Raising a lower bound a few operators at a time: 4 electrons in 4 orbitals of para-xylylene with its C6–H13 and C6–H14 bonds stretched to 2.00 Å

para-xylylene (C₈H₈, SMILES C=C1C=CC(=C)C=C1, with its heavy atoms numbered from the left), with its C6–H13 and C6–H14 bonds stretched from 1.08 to 2.00 Å. We keep 4 electrons in 4 delocalized RHF/6-31G orbitals, named by their main parts, and freeze the other 52. Filled in the mean field: 1 = σ(H13–C6–H14), 2 = σ′(H13–C6–H14). Empty: 3 = σ*(C6–H13) + σ*(C6–H14), 4 = σ*(C6–H13) − σ*(C6–H14).

Let a_p and b_p remove an up and a down electron from orbital p, and E_pq = a_p†a_q + b_p†b_q. Then H = Σ h_pq E_pq + ½ Σ (pq|rs) (E_pq E_rs − δ_qr E_ps) is defined by these rounded integrals, with h_pq = h_qp and (pq|rs) = (qp|rs) = (rs|pq). Any others are set to zero. That can drop small repulsion integrals. With that and the rounding, this H is only a model of the active space. Energies are in millihartree.
h11 = −1671, h22 = −1339, h33 = −1253, h44 = −1238, h13 = −197, h24 = −143
(11|11) = 473, (11|22) = 358, (11|33) = 400, (11|44) = 431, (22|22) = 350, (22|33) = 363, (22|44) = 366, (33|33) = 411, (33|44) = 385, (44|44) = 478
(12|12) = 91, (13|13) = 111, (14|14) = 53, (23|23) = 107, (24|24) = 100, (34|34) = 93
(11|13) = 113, (11|24) = 74, (22|13) = 7, (22|24) = 5, (33|13) = 29, (33|24) = −5, (44|13) = 80, (44|24) = 90
(12|14) = 10, (12|23) = −71, (12|34) = 84, (13|24) = 86, (14|23) = 42, (14|34) = −4, (23|34) = −82

E₀ is the lowest energy of this finite-basis H for 4 electrons with total spin 0. ⟨H⟩ is linear in the moments γ_pq = ⟨E_pq⟩ and Γ(pq|rs) = ⟨E_pq E_rs⟩ − δ_qr γ_ps, the spin-free one- and two-electron reduced density matrices (RDMs). As H is real, we can take the state to be real, with γ_pq = γ_qp and Γ(pq|rs) = Γ(rs|pq) = Γ(qp|sr). Minimizing ⟨H⟩ over all values of the moments that meet a chosen set of necessary conditions is a semidefinite program, and gives a lower bound (the variational 2-RDM method, or bootstrap).

Our operators are the excitations E_pq, the triplet excitations M_pq = √6 b_p†a_q, the singlet pairs S_pq = b_q a_p + b_p a_q, the triplet pairs T_pq = √6 a_q a_p, the hole pairs S† and T†, and c_p = √2 a_p and c†. The square roots only clear fractions. Averaging a state over all directions of its spin leaves γ and Γ unchanged, so we always do so, for trial states too. Then γ and Γ determine the averages of our operators' products. Normal ordering gives
⟨E_pq†E_rs⟩ = δ_pr γ_qs + Γ(qp|rs)
⟨M_pq†M_rs⟩ = 3δ_pr γ_qs − Γ(qp|rs) − 2Γ(qs|rp)
⟨S_pq†S_rs⟩ = Γ(pr|qs) + Γ(ps|qr)
⟨T_pq†T_rs⟩ = Γ(pr|qs) − Γ(ps|qr)
For holes, add 2δ_pq w_rs + 2δ_rs w_pq − δ_ps w_rq − δ_rq w_ps to each Γ(pq|rs), where w = δ − γ.

The N-representability conditions that we impose are:
- Sum rules, two for the number of electrons and one for the total spin: R = Σ γ_pp − 4, R_pq = Σ_r Γ(pq|rr) − 3γ_pq and V_pq = Σ_r Γ(pr|rq) are zero.
- Box bounds: 0 ≤ γ_pp ≤ 2, 0 ≤ Γ(pp|qq) ≤ 4, and any other γ is within ±1 and Γ within ±2.
- ⟨A†A⟩ ≥ 0 for each single operator A above.
- The square O†O has ⟨O†O⟩ ≥ 0 for every real combination O of the operators in a chosen basis, so that their moment matrix ⟨A†B⟩ is positive semidefinite. It has a block for each type of operator, and the constant 1 counts as type E. Complete blocks give the P (S, T), Q (S†, T†) and G (E, M) conditions.

This H is small enough to diagonalize, so we do that first. To make a trial state, we take the main kets of the exact lowest state, and optimize and round their amplitudes. This trial state, which we don't normalize, gives an upper bound. In its kets, pq creates the singlet pair a_p†b_q† + a_q†b_p†, and pp creates a_p†b_p†.
ψ = 50|11 22⟩ − 13|11 33⟩ − 6|11 44⟩ − 6|22 33⟩ + 5|12 34⟩ − 4|22 44⟩ + 3|33 44⟩ − 2|13 24⟩ − |13 22⟩ + |13 44⟩
Its energy is U ≈ −4040.093, and its correlation energy, counted from its first ket, is 93. The orbitals hold 1.90, 1.80, 0.20 and 0.10 electrons. By the gap we mean U minus the lower bound, and by a gain or loss a rise or fall of the lower bound. We also solve with complete blocks beforehand, and use that bound and E₀ to judge our progress and decide when to stop.

We start from 16 operators, and add 11 by a quick search that, after each solve, takes the candidate with the highest estimated gain per operator. That gives this basis:
Complete blocks: S, T
Block E: E13, E24, E31, E42
Block S†: all but S14†, S34† and S44†
The bound is then −4075.8.

At each step we look for single operators or small groups that would rule out the current minimizer, and shortlist them, mainly by cheap estimates that use ψ. We try each candidate by solving again, and keep the one that raises the bound most per operator. Those that we show or work through are picked afterwards: the winner, and a sample that favours large gains and violations. Choices are made before rounding, and ties or very near ties are broken arbitrarily. Gains, losses and computed bounds follow from the rounded gaps, so a very small gain or loss shows as zero. Moments, matrix entries, weights and other diagnostics are each rounded from unrounded values, so they can disagree in the last digits, or show as zero when small. Numbers are computed in floating point unless they are called proved. Proved bounds are rounded outwards, and the windows between them come from the printed numbers, as do percentages. By the minimizer we mean the optimal moments, taken near their analytic centre if they aren't unique.

The dual solution is a certificate: it writes ⟨H⟩ as the bound plus nonnegative terms, such as weighted squares. A term's slack is its value in ψ, so the slacks add up to the gap and show where the bound, or ψ, falls short. In a tight certificate, an operator's square can therefore have a large weight only if the operator nearly annihilates ψ. A certificate's split into squares isn't unique, so squares that we quote in different places can come from different splits. If a square averages to −v at the minimizer, forcing it up to zero should raise the bound by about kv²/2, where k is its stiffness. A new operator often gains more than that, since it allows other squares too. One extra solve gives the stiffness of every square: 1/k = gᵀ(∇²Φ)⁻¹g, where g is the gradient of that average with respect to the independent moments, and Φ = −μ Σ log det is the interior-point solver's barrier, summed over the blocks and scalar inequalities, at the central path's point with μ = gap/200.

Step 1. The gap is 35.7. We try 22 candidates, and show 9.
Slack in each block or other part of the certificate, leaving out any that rounds to zero: single operators 2.9, E 5.1, S 13.5, S† 11.5, T 2.7.
add | lowest eigenvector of the enlarged matrix | eigenvalue −v | eigenvector's square in ψ | k | kv²/2 | gain
1 | 0.7 E13 + 0.5 E24 + 0.3 E42 + 0.1 + … | −0.012 | 0.053 | 4300 | 0.3 | 0.6
E12, E14 | 0.8 E14 + 0.6 E12 | −0.11 | 0.053 | 530 | 3.2 | 4.2
E12, E14, E41 | 0.8 E14 + 0.5 E12 + 0.2 E41 | −0.16 | 0.053 | 450 | 5.8 | 6.5
E14, E41 | E14 + 0.2 E41 | −0.053 | 0.031 | 240 | 0.3 | 0.4
M11, M13 | 0.9 M11 − 0.5 M13 | −0.15 | 0.14 | 110 | 1.2 | 2.1
M11, M44 | 0.9 M11 − 0.5 M44 | −0.094 | 0.13 | 66 | 0.3 | 0.7
M34, M43 | 0.7 M43 + 0.7 M34 | −0.069 | 0.068 | 17 | <0.1 | 0.1
S34† | 0.9 S12† − 0.3 S23† + 0.3 S34† | −0.15 | 0.010 | 790 | 8.9 | 11.7
S44† | 0.7 S11† + 0.6 S22† + 0.2 S44† + 0.2 S33† + … | −0.23 | 0.065 | 210 | 5.6 | 8.5
We keep S34†. To see why S12† and S34† go together, note that S12†|12 34⟩ = −2 S34†|11 22⟩ and S12†|13 24⟩ = S34†|11 22⟩. In ψ, |12 34⟩, |13 24⟩ and |11 22⟩ have amplitudes 5, −2 and 50, so they cancel in S12† + 0.24 S34†. Its square averages to 0.0007 in ψ, against 0.11 for S12† alone. The new certificate has S34† in the square of S12† − 0.59 S23† + 0.23 S34†, with weight 90, and its cross terms with S34† supply 42 of the coefficient 172 of Γ(13|24) in ⟨H⟩.

Step 2. The gap is 23.97. We try 22 candidates, and show 9.
The minimizer has Γ(13|24) = −0.51 (−0.33 in ψ; coefficient 172 in ⟨H⟩, counting every term with this moment) and Γ(13|44) = −0.13 (0.00 in ψ; coefficient 160 in ⟨H⟩). For A = E13, B = E42, C = E44 and D = E31,
⟨A†A⟩ = γ33 + Γ(13|31) = 0.208
⟨A†B⟩ = Γ(13|24) = −0.506, ⟨B†B⟩ = γ22 + Γ(24|42) = 1.82
⟨A†C⟩ = Γ(13|44) = −0.132, ⟨B†C⟩ = γ24 + Γ(24|44) = 0.00, ⟨C†C⟩ = γ44 + Γ(44|44) = 0.42
⟨A†D⟩ = Γ(13|13) = −0.347, ⟨B†D⟩ = Γ(13|42) = 0.18, ⟨C†D⟩ = Γ(13|44) = −0.13, ⟨D†D⟩ = γ11 + Γ(13|31) = 1.84
So O = A + 0.3B + 0.3C + 0.2D has ⟨O†O⟩ = −0.032, against 0.056 in ψ.
Adding E44 would give the enlarged matrix the lowest eigenvalue −0.050, whose eigenvector's square has stiffness 700, which suggests a gain of 0.88. It gains 3.30.
Other candidates:
add | eigenvector | −v | in ψ | k | kv²/2 | gain
E12, E14, E21 | 0.8 E14 + 0.5 E12 + 0.3 E21 | −0.13 | 0.093 | 240 | 2.0 | 5.01
E12, E14, E41 | 0.9 E14 + 0.5 E12 + 0.2 E41 | −0.15 | 0.051 | 440 | 5.0 | 6.29
E33 | 0.9 E24 + 0.3 E31 + 0.3 E42 + 0.2 E33 + … | −0.014 | 0.056 | 1000 | 0.10 | 0.51
M11, M13 | 0.9 M11 − 0.4 M13 | −0.090 | 0.15 | 100 | 0.41 | 0.99
M11, M13, M44 | 0.7 M11 − 0.6 M44 − 0.3 M13 | −0.26 | 0.12 | 39 | 1.3 | 1.97
M11, M44 | 0.7 M11 − 0.7 M44 | −0.18 | 0.12 | 51 | 0.83 | 1.43
M22, M44 | 0.8 M44 + 0.6 M22 | −0.074 | 0.10 | 72 | 0.20 | 0.59
S44† | 0.7 S11† + 0.6 S22† + 0.3 S44† + 0.2 S33† + … | −0.28 | 0.083 | 200 | 7.8 | 11.16
We keep S44†.

Step 3. The gap is 12.81. We try 22 candidates.
Terms with most slack, taking at most one from each block: the square of E13 + 0.61 E24 + 0.37 E42 + 0.35 E31 with weight 70 has 4.2; the square of S34 − 0.99 S23 + 0.21 S12 − 0.18 S14 with weight 83 has 1.6.
As a check, we then solve for each operator not yet in block E, with these gains: the constant → 0.06; E11 → 0.06; E12 → 0.00; E14 → 0.00; E21 → 0.00; E22 → 0.23; E23 → 0.00; E32 → 0.00; E33 → 0.05; E34 → 0.00; E41 → 0.00; E43 → 0.00; E44 → 3.74.
And for each not yet in block S†: S14† → 0.36.
The best of these is also the best of our candidates. We keep E44.

Step 4. The gap is 9.07. We try 22 candidates, and show 12.
(a) The minimizer has Γ(23|32) = −0.15 (−0.07 in ψ; coefficient 107 in ⟨H⟩) and Γ(22|24) = 0.08 (0.01 in ψ; coefficient 10 in ⟨H⟩). For A = M22, B = M33 and C = M24,
⟨A†A⟩ = 3γ22 − 3Γ(22|22) = 0.06
⟨A†B⟩ = −Γ(22|33) − 2Γ(23|32) = 0.14, ⟨B†B⟩ = 3γ33 − 3Γ(33|33) = 0.03
⟨A†C⟩ = 3γ24 − 3Γ(22|24) = −0.20, ⟨B†C⟩ = −2Γ(23|34) − Γ(24|33) = −0.03, ⟨C†C⟩ = 3γ44 − 2Γ(22|44) − Γ(24|42) = 0.26
So O = A − 0.8B + 0.4C has ⟨O†O⟩ = −0.24, against 0.22 in ψ.
Adding M22, M24 and M33 would give eigenvalue −0.13 and stiffness 24, so we expect 0.20. They gain 0.27.
(b) The minimizer has γ11 = 1.855 (1.90 in ψ), Γ(12|21) = −1.638 (−1.664 in ψ; coefficient 91 in ⟨H⟩), γ22 = 1.782, Γ(11|11) = 1.843, Γ(11|22) = 3.366 and Γ(22|22) = 1.761. For O = M11 + 0.9 M22,
⟨O†O⟩ = [3γ11 − 3Γ(11|11)] + 0.81[3γ22 − 3Γ(22|22)] − 1.8[Γ(11|22) + 2Γ(12|21)] = 0.036 + 0.051 − 0.162 = −0.075, against 0.035 in ψ.
Adding M11 and M22 would give eigenvalue −0.041 and stiffness 300, so we expect 0.25. They gain 0.27.
(c) The minimizer has Γ(11|22) = 3.37 (3.47 in ψ) and Γ(12|41) = −0.05 (−0.01 in ψ; coefficient 20 in ⟨H⟩). For A = S12†, B = S14† and C = S34†,
⟨A†A⟩ = 2 − γ11 − γ22 + Γ(11|22) + Γ(12|21) = 0.092
⟨A†B⟩ = −γ24 + Γ(11|24) + Γ(12|41) = −0.056, ⟨B†B⟩ = 2 − γ11 − γ44 + Γ(11|44) + Γ(14|41) = 0.02
⟨A†C⟩ = Γ(13|24) + Γ(14|23) = −0.40, ⟨B†C⟩ = −γ13 + Γ(13|44) + Γ(14|43) = 0.04, ⟨C†C⟩ = 2 − γ33 − γ44 + Γ(33|44) + Γ(34|43) = 1.74
So O = A + 0.8B + 0.2C has ⟨O†O⟩ = −0.062, against 0.017 in ψ.
Adding S14† would give eigenvalue −0.038 and stiffness 320, so we expect 0.23. It gains 0.58.
Gains from other candidates: E12 and E34 → 0.03; E14, E23 and E32 → 0.80; E14, E23 and E41 → 1.17; E22 → 0.07; M11 and M44 → 0.19; M13, M22 and M33 → 0.21; M22 and M33 → 0.18; M22 and M44 → 0.10; M33 and M44 → 0.28.
We keep S14†. Since S14† puts an electron into the nearly full σ(H13–C6–H14), it nearly annihilates ψ, and its square averages to only 0.031 there. The new certificate has S14† in the square of S14† + 0.82 S23† + 0.35 S12† + 0.05 S34†, with weight 47, and its cross terms with S14† supply 77 of the coefficient 168 of Γ(12|43) in ⟨H⟩.

Step 5. The gap is 8.49. We try 22 candidates, and show 8.
Terms with most slack: the square of E13 + 0.68 E24 + 0.34 E42 + 0.31 E31 + … with weight 78 has 2.3; the square of S12† − 0.91 S23† + 0.24 S34† − 0.05 S14† with weight 86 has 1.4; the square of E14 with weight 36 has 0.9.
The minimizer has Γ(14|41) = −0.14 (−0.07 in ψ; coefficient 53 in ⟨H⟩) and Γ(44|44) = 0.12 (0.04 in ψ). For A = M11, B = M44 and C = M13,
⟨A†A⟩ = 3γ11 − 3Γ(11|11) = 0.03
⟨A†B⟩ = −Γ(11|44) − 2Γ(14|41) = 0.14, ⟨B†B⟩ = 3γ44 − 3Γ(44|44) = 0.06
⟨A†C⟩ = 3γ13 − 3Γ(11|13) = 0.13, ⟨B†C⟩ = −Γ(13|44) − 2Γ(14|43) = 0.00, ⟨C†C⟩ = 3γ33 − 2Γ(11|33) − Γ(13|31) = 0.31
So O = A − 0.8B − 0.3C has ⟨O†O⟩ = −0.21, against 0.20 in ψ.
Adding M11, M13 and M44 would give eigenvalue −0.12 and stiffness 52, so we expect 0.37. They gain 0.24.
Other candidates:
add | eigenvector | −v | in ψ | k | kv²/2 | gain
E14, E23 | 0.9 E14 − 0.4 E23 | −0.016 | 0.015 | 1100 | 0.14 | 0.30
E22 | 0.8 E13 − 0.5 E24 + 0.1 E42 + 0.03 E22 + … | −0.0033 | 0.011 | 4900 | 0.03 | 0.05
E33 | 0.8 E13 + 0.4 E24 + 0.3 E42 − 0.1 E33 + … | −0.0065 | 0.020 | 14000 | 0.30 | 0.45
M11, M22 | 0.7 M11 + 0.7 M22 | −0.046 | 0.020 | 290 | 0.31 | 0.27
M11, M44 | 0.7 M11 − 0.7 M44 | −0.092 | 0.12 | 67 | 0.28 | 0.20
M22, M33 | 0.7 M33 − 0.7 M22 | −0.092 | 0.12 | 45 | 0.19 | 0.20
M33, M44 | 0.8 M33 + 0.7 M44 | −0.046 | 0.020 | 270 | 0.29 | 0.27
We keep E33.

Step 6. The gap is 8.04. We try 19 candidates, and show 10.
The minimizer has Γ(44|44) = 0.103 (0.04 in ψ), Γ(33|33) = 0.182 (0.15 in ψ), γ33 = 0.201, γ44 = 0.125, Γ(33|44) = 0.093 and Γ(34|43) = 0.005. For O = M33 + M44,
⟨O†O⟩ = [3γ33 − 3Γ(33|33)] + [3γ44 − 3Γ(44|44)] − 2[Γ(33|44) + 2Γ(34|43)] = 0.057 + 0.066 − 0.206 = −0.083, against 0.037 in ψ.
Adding M33 and M44 would give eigenvalue −0.043 and stiffness 270, so we expect 0.25. They gain 0.21.
Other candidates:
add | eigenvector | −v | in ψ | k | kv²/2 | gain
E11 | 0.9 E13 − 0.2 E24 + 0.2 E42 + 0.04 E11 + … | −0.0044 | 0.010 | 7500 | 0.07 | 0.17
E14, E23, E32 | 0.8 E23 − 0.6 E14 + 0.2 E32 | −0.040 | 0.0067 | 730 | 0.58 | 0.52
E14, E23, E41 | E14 − 0.2 E23 + 0.1 E41 | −0.034 | 0.0087 | 1700 | 1.0 | 1.07
E14, E41 | E14 + 0.1 E41 | −0.028 | 0.012 | 1600 | 0.63 | 0.81
M11, M22 | 0.7 M11 + 0.7 M22 | −0.043 | 0.019 | 270 | 0.25 | 0.21
M11, M44 | 0.7 M11 − 0.7 M44 | −0.054 | 0.12 | 79 | 0.12 | 0.09
M13, M22, M33 | 0.7 M33 − 0.7 M22 + 0.2 M13 | −0.070 | 0.12 | 42 | 0.10 | 0.11
M22, M33 | 0.7 M33 − 0.7 M22 | −0.059 | 0.12 | 52 | 0.09 | 0.10
M22, M44 | 0.7 M44 + 0.7 M22 | −0.013 | 0.10 | 120 | 0.01 | 0.01
We keep E14 and E41. Note that E14|22 44⟩ = E41|11 22⟩. These kets have amplitudes −4 and 50 in ψ, so they cancel in E14 + 0.08 E41. Its square averages to 0.010 in ψ, against 0.024 for E14 alone. The new certificate has E41 in the square of E14 + 0.08 E41, with weight 45.

Step 7. The gap is 7.23. We try 22 candidates, and show 10.
(a) The minimizer has Γ(33|33) = 0.206 (0.15 in ψ), Γ(23|32) = −0.128 (−0.07 in ψ; coefficient 107 in ⟨H⟩), γ22 = 1.782, γ33 = 0.219, Γ(22|22) = 1.755 and Γ(22|33) = 0.136. For O = M33 − 0.8 M22,
⟨O†O⟩ = [3γ33 − 3Γ(33|33)] + 0.64[3γ22 − 3Γ(22|22)] + 1.6[Γ(22|33) + 2Γ(23|32)] = 0.039 + 0.052 − 0.192 = −0.101, against 0.20 in ψ.
Adding M22 and M33 would give eigenvalue −0.061 and stiffness 50, so we expect 0.09. They gain 0.11.
(b) The minimizer has Γ(23|32) = −0.13 (−0.07 in ψ; coefficient 107 in ⟨H⟩) and Γ(33|33) = 0.21 (0.15 in ψ). For A = M22, B = M33 and C = M24,
⟨A†A⟩ = 3γ22 − 3Γ(22|22) = 0.08
⟨A†B⟩ = −Γ(22|33) − 2Γ(23|32) = 0.12, ⟨B†B⟩ = 3γ33 − 3Γ(33|33) = 0.04
⟨A†C⟩ = 3γ24 − 3Γ(22|24) = −0.14, ⟨B†C⟩ = −2Γ(23|34) − Γ(24|33) = −0.03, ⟨C†C⟩ = 3γ44 − 2Γ(22|44) − Γ(24|42) = 0.27
So O = A − 0.9B + 0.3C has ⟨O†O⟩ = −0.15, against 0.23 in ψ.
Adding M22, M24 and M33 would give eigenvalue −0.078 and stiffness 43, so we expect 0.13. They gain 0.15.
(c) The minimizer has Γ(14|41) = −0.125 (−0.07 in ψ; coefficient 53 in ⟨H⟩), Γ(12|14) = −0.046 (0.00 in ψ; coefficient 20 in ⟨H⟩), γ11 = 1.86, γ44 = 0.136, Γ(12|21) = −1.65, Γ(12|41) = −0.03 and Γ(14|14) = −0.138. For O = E14 + 0.2 E21 + 0.1 E41,
⟨O†O⟩ = [γ44 + Γ(14|41)] + 0.04[γ11 + Γ(12|21)] + 0.01[γ11 + Γ(14|41)] + 0.4Γ(12|14) + 0.2Γ(14|14) + 0.04Γ(12|41) = 0.0110 + 0.0084 + 0.0174 − 0.0184 − 0.0276 − 0.0012 = −0.0104, against 0.019 in ψ.
Adding E21 would give eigenvalue −0.010 and stiffness 4200, so we expect 0.21. It gains 0.35.
Gains from other candidates: E12, E23 and E32 → 0.42; E21 and E23 → 0.50; E23 → 0.26; E23 and E32 → 0.29; M11 and M22 → 0.11; M11 and M44 → 0.07; M33 and M44 → 0.11.
We keep E21, which moves an electron from σ(H13–C6–H14) to σ′(H13–C6–H14). The new certificate has E21 in the square of E14 + 0.14 E21 + 0.08 E41, with weight 53, and its cross terms with E21 supply 15 of the coefficient 20 of Γ(12|14) in ⟨H⟩.

Step 8. The gap is 6.88. We try 21 candidates, and show 6.
add | eigenvector | −v | in ψ | k | kv²/2 | gain
E12, E34 | 0.7 E14 + 0.5 E12 + 0.5 E34 + 0.2 E21 + … | −0.018 | 0.013 | 990 | 0.16 | 0.49
E12, E34, E43 | 0.6 E14 + 0.5 E12 + 0.5 E34 + 0.3 E21 + … | −0.033 | 0.0029 | 350 | 0.19 | 0.58
E23 | E14 − 0.3 E23 + 0.1 E21 + 0.08 E41 | −0.0082 | 0.0082 | 1700 | 0.06 | 0.15
M22, M24, M33 | 0.7 M22 − 0.7 M33 + 0.2 M24 | −0.034 | 0.12 | 38 | 0.02 | 0.04
M22, M33 | 0.8 M33 − 0.7 M22 | −0.021 | 0.12 | 44 | 0.01 | 0.02
M33, M44 | 0.8 M33 + 0.7 M44 | −0.017 | 0.020 | 200 | 0.03 | 0.03
We keep E12 and E34. The new certificate has E12 in the square of E14 + 0.28 E12 + 0.26 E34 + 0.09 E41 + …, with weight 66, and its cross terms with E12 supply 3.2 of the coefficient 20 of Γ(12|14) in ⟨H⟩.

Step 9. The gap is 6.39. We try 17 candidates, and show 9.
add | eigenvector | −v | in ψ | k | kv²/2 | gain
1 | 0.8 E13 + 0.5 E24 + 0.2 E42 + 0.06 + … | −0.0023 | 0.010 | 23000 | 0.06 | 0.14
E11 | 0.8 E13 + 0.5 E24 + 0.2 E42 + 0.03 E11 + … | −0.0038 | 0.010 | 15000 | 0.11 | 0.23
E11, E22 | 0.8 E13 + 0.5 E24 + 0.2 E42 + 0.2 E31 + … | −0.0095 | 0.010 | 8000 | 0.36 | 0.65
E22 | 0.8 E13 + 0.5 E24 + 0.2 E42 + 0.019 E22 + … | −0.0011 | 0.010 | 42000 | 0.03 | 0.07
E23 | 0.9 E14 + 0.3 E34 + 0.3 E12 − 0.2 E23 + … | −0.0033 | 0.0048 | 3400 | 0.02 | 0.05
E23, E32 | 0.7 E23 − 0.5 E34 − 0.4 E12 − 0.2 E14 + … | −0.011 | 0.014 | 1200 | 0.07 | 0.29
E32 | E14 + 0.2 E12 + 0.1 E34 + 0.03 E32 + … | −0.0015 | 0.0045 | 17000 | 0.02 | 0.05
M11, M13, M22 | 0.7 M11 + 0.6 M22 − 0.2 M13 | −0.029 | 0.021 | 210 | 0.09 | 0.07
M13, M33, M44 | 0.7 M33 + 0.6 M44 + 0.2 M13 | −0.029 | 0.021 | 200 | 0.08 | 0.07
We keep E11 and E22. The new certificate has E11 in the square of E13 + 0.75 E24 + 0.29 E42 + 0.1 E11 + …, with weight 86.

Step 10. The gap is 5.74. We try 12 candidates, and show 7.
Terms with most slack: the square of S12† − 0.92 S23† + 0.25 S34† − 0.1 S14† with weight 71 has 1.1; the square of S23 − 0.79 S34 + 0.52 S14 − 0.18 S12 with weight 75 has 1.0.
add | eigenvector | −v | in ψ | k | kv²/2 | gain
E23, E32 | 0.7 E23 + 0.7 E14 + 0.2 E32 − 0.1 E34 + … | −0.032 | 0.0052 | 510 | 0.26 | 0.57
E32 | E14 + 0.1 E12 + 0.09 E21 + 0.06 E32 + … | −0.0045 | 0.0038 | 7300 | 0.07 | 0.16
M11, M22 | 0.7 M11 + 0.7 M22 | −0.0078 | 0.019 | 210 | 0.01 | 0.01
M12, M21, M34 | 0.8 M12 + 0.4 M21 + 0.4 M34 | −0.030 | 0.017 | 130 | 0.06 | 0.06
M12, M34, M43 | 0.8 M34 + 0.4 M12 + 0.4 M43 | −0.028 | 0.017 | 130 | 0.05 | 0.05
M33, M44 | 0.7 M33 + 0.7 M44 | −0.0078 | 0.019 | 210 | 0.01 | 0.01
M34, M43 | 0.9 M34 + 0.5 M43 | −0.0086 | 0.013 | 73 | <0.01 | 0.00
We keep E23 and E32. Note that E23|11 33⟩ = E32|11 22⟩. These kets have amplitudes −13 and 50 in ψ, so they cancel in E23 + 0.26 E32. Its square averages to 0.010 in ψ, against 0.13 for E23 alone. The new certificate has E32 in the square of E23 − 0.69 E34 + 0.46 E14 + 0.29 E32 + …, with weight 38, and its cross terms with E32 supply 22 of the coefficient 107 of Γ(23|23) in ⟨H⟩.

Step 11. The gap is 5.17. We try 2 candidates, and show 1.
Slack by part: E 2.4, S 1.1, S† 1.1, T 0.6.
The minimizer has Γ(34|43) = 0.008 (0.038 in ψ; coefficient 93 in ⟨H⟩) and Γ(34|34) = 0.057 (0.070 in ψ; coefficient 93 in ⟨H⟩). For A = E12, B = E34, C = E21 and D = E43,
⟨A†A⟩ = γ22 + Γ(12|21) = 0.118
⟨A†B⟩ = Γ(12|43) = −0.0873, ⟨B†B⟩ = γ44 + Γ(34|43) = 0.118
⟨A†C⟩ = Γ(12|12) = 0.060, ⟨B†C⟩ = Γ(12|34) = −0.130, ⟨C†C⟩ = γ11 + Γ(12|21) = 0.221
⟨A†D⟩ = Γ(12|34) = −0.130, ⟨B†D⟩ = Γ(34|34) = 0.057, ⟨C†D⟩ = Γ(12|43) = −0.087, ⟨D†D⟩ = γ33 + Γ(34|43) = 0.222
So O = A + B + 0.5C + 0.5D has ⟨O†O⟩ = −0.014, against 0.0034 in ψ.
Adding E43 would give eigenvalue −0.016 and stiffness 4500, so we expect 0.58. It gains 1.22.
We keep E43.

With 15 operators added, the bound is −4044.04 and the gap is 3.95. We stop here, because little is left to gain in this way.

To judge what completing one block would gain, we can add up kv²/2 over the negative eigenvectors that it would have at the last minimizer:
block | lowest eigenvalue | Σ kv²/2 | gain
E | 0 | 0 | 0.00
M | −0.056 | 0.21 | 0.74
T† | 0 | 0 | 0.00
Completing every block, which gives all of P, Q and G, would leave a gap of 3.21. Adding the T1 and T2 conditions as well, ⟨O†O + OO†⟩ ≥ 0 for every cubic O, would leave 0.903.

For a proof in whole numbers, we take the conditions that we chose, and leave out operators or split blocks wherever that loses little. We then search for whole numbers near their sum-of-squares certificate for 40⟨H⟩, by lattice reduction and simulated annealing, having found nothing good enough for 10⟨H⟩ or 20⟨H⟩. Each Gram matrix Z below is given by its lower triangle. It is positive semidefinite, since in Gaussian elimination no pivot is negative, and a zero pivot has only zeros beside it, and so Σ Z_AB ⟨A†B⟩ ≥ 0.

E13: 4939
E24: 4366 3879
E31: 1430 1268 415
E42: 1430 1268 415 415
E44: 1002 889 291 291 206
E11: 789 700 229 229 161 127
E22: −720 −639 −209 −209 −147 −116 106
E33: −710 −629 −206 −206 −145 −114 104 103
Pivots: 4939, 20, 0.19, 0, 1.9, 0.51, 0.03, 0.25

E23: 4183
E14: 1798 2780
E34: −2787 −661 2029
E12: −2272 −501 1659 1374
E21: −1314 −328 956 776 453
E43: −1272 −524 862 707 406 394
E32: 1276 619 −831 −677 −392 −387 392
E41: 345 370 −170 −134 −82 −102 113 53
Pivots: 4183, 2007, 28, 16, 0.56, 2.5, 0.17, 0.02

S44: 1025
S24: 583 610
S33: 444 −60 557
S13: 209 273 −84 129
S22: 249 56 208 3 88
S11: 167 59 114 14 52 32
Pivots: 1025, 278, 14, 0.89, 0.003, 0.02

S34: 1374
S23: −707 377
S12: 301 −155 66
Pivots: 1374, 13, 0.06

S11†: 1202
S13†: 672 692
S22†: 470 −91 588
S24†: 372 460 −137 319
S33†: 281 57 224 7 98
S44†: 178 58 117 22 55 32
Pivots: 1202, 316, 8.6, 3.0, 0.08, 0.08

S12†: 1913
S14†: 902 1050
S23†: −730 −23 457
S34†: 428 190 −169 96
Pivots: 1913, 625, 13, 0.008

T23: 1348
T14: 1318 1292
T34: −332 −326 85
T12: −51 −50 13 2
Pivots: 1348, 3.3, 2.7, 0.010

T24: 2302
T13: 964 404
Pivots: 2302, 0.31

Sum rules: −36259 R + 7722 R11 + 4086 R13 + 4849 R22 + 2358 R24 + 7281 R33 + 6854 R44 − 857 V11 + 174 V13 + 693 V22 + 62 V24 − 474 V33 + 386 V44
Subtract the averages of all these from 40⟨H⟩. For example, these coefficients of 40⟨H⟩ split as follows:
Γ(12|21): 3640 = 1827 (E) + 66 (S) + 1913 (S†) − 2 (T) − 164 (sum rules)
Γ(12|34): 6720 = 3326 (E) + 546 (S) + 920 (S†) + 1928 (T)
Γ(13|13): 4440 = 2860 (E) + 456 (S) + 1124 (S†)
Γ(13|24): 6880 = 5396 (E) + 602 (S) + 856 (S†) + 26 (T)
Γ(23|23): 4280 = 2552 (E) + 832 (S) + 896 (S†)
Every moment cancels, and the remainder is −161770.
So E₀ ≥ −161770/40. The computed bound was −4044.04, so this shorter proof gives up 0.21.

With the trial state, we have proved −4044.25 ≤ E₀ ≤ −4040.09, a window of 4.16, or 4.5% of ψ's correlation energy. Our earlier diagonalization gave E₀ ≈ −4041.00, so the lower bound is off by 3.25 and the upper by 0.91.